Bound states of a network with three attractive vertices and three leads

The wires are BC, DE, EF of length 1; AB, AC, AD, BF, CF, DF of length 2. Half-infinite leads start at A, B and F. A continuous ψ has the energy ∫ψ′² + Σαψ(vertex)², with α = −1 at A, D and E; α = 0 at B, C and F. Count the levels λ = −κ² below the continuum, and bound them.

Bounds on λ and κ are rounded outwards (lower ones down, upper ones up), and for the supersolution κ coth κℓ is rounded down and κ/sinh κℓ up. Percentages and factors come from the printed bounds, and are rounded up.

For given vertex values, named after the vertices, the least energy is approached with ψ linear on the wires and nearly constant on the leads:

A²/2 + 2B² + 2C² + D² + E² + 5F²/2 − AB − AC − AD − 2BC − BF − CF − 2DE − DF − 2EF
= (E − D − F)² + (1/2)(A − B − C − D)² + (3/2)(B − C − D/3 − F/3)² − (2/3)(D + 3C/2 + 5F/2)² + (3/2)(C + F)² + 4F².

With one negative square, there is exactly one negative level.

Cutting every wire at its midpoint lowers all levels, and forcing ψ = 0 at a vertex's neighbours raises the lowest. Either way, each attractive vertex is left at the centre of a star, whose κ solves one equation.

vertex | cut star | pinned star
A | κ[1 + 3 tanh(κ)] = 1, κ ≤ 0.445 | unbound: Σ1/ℓ = 3/2 ≥ 1
D | κ[tanh(κ/2) + 2 tanh(κ)] = 1, κ ≤ 0.67 | unbound: Σ1/ℓ = 2 ≥ 1
E | κ[2 tanh(κ/2)] = 1, κ ≤ 1.044 | unbound: Σ1/ℓ = 2 ≥ 1

So λ₁ ≥ −1.09. No pinned star binds, though the network does.

For given vertex values, the least energy plus κ²∫ψ² is a quadratic form. Its matrix Q has the diagonal α + κ×(leads) + Σκ coth κℓ and the off-diagonals −κ/sinh κℓ. At κ = 0.55, (κ coth κℓ, κ/sinh κℓ) is (1.098, 0.952) for ℓ = 1; (0.687, 0.412) for ℓ = 2. Rounded down and applied to (17, 9, 10, 45, 53, 21), Q gives

A: 1.611×17 − 0.412×(9 + 10 + 45) = 1.019
B: 3.022×9 − 0.412×(17 + 21) − 0.952×10 = 2.022
C: 2.472×10 − 0.412×(17 + 21) − 0.952×9 = 0.496
D: 1.472×45 − 0.412×(17 + 21) − 0.952×53 = 0.128
E: 1.196×53 − 0.952×(45 + 21) = 0.556
F: 3.709×21 − 0.412×(9 + 10 + 45) − 0.952×53 = 1.065

Such a positive vector with no negative row (a supersolution) makes Q positive semidefinite, so λ₁ ≥ −0.3025. In general Q has one negative pivot for each level below −κ². Take the pivots from A to F.

At κ = 0.54 they are 1.58, 2.89, 1.96, 1.33, 0.509, 0.013, and at 0.539 the negative one is F's −0.011, so −0.2916 ≤ λ₁ ≤ −0.2905.

Against that upper bound, κ² of the deepest cut star overstates the binding energy by at most a factor of 3.8, and the supersolution, with κ set just above the numerical ground state's, overstates it by at most 4.2%.

With R the inverse of the zero-energy form's matrix, changing one α by −1/Rᵥᵥ makes that form singular, and a level passes through zero.

vertex | α | Rᵥᵥ | the count becomes
A | −1 | 9/4 | 2 for α < −13/9 ≈ −1.44
B | 0 | 11/12 | 2 for α < −12/11 ≈ −1.09
C | 0 | 11/12 | 2 for α < −12/11 ≈ −1.09
D | −1 | 1/4 | 2 for α < −5
E | −1 | 1 | 2 for α < −2
F | 0 | 1/4 | 2 for α < −4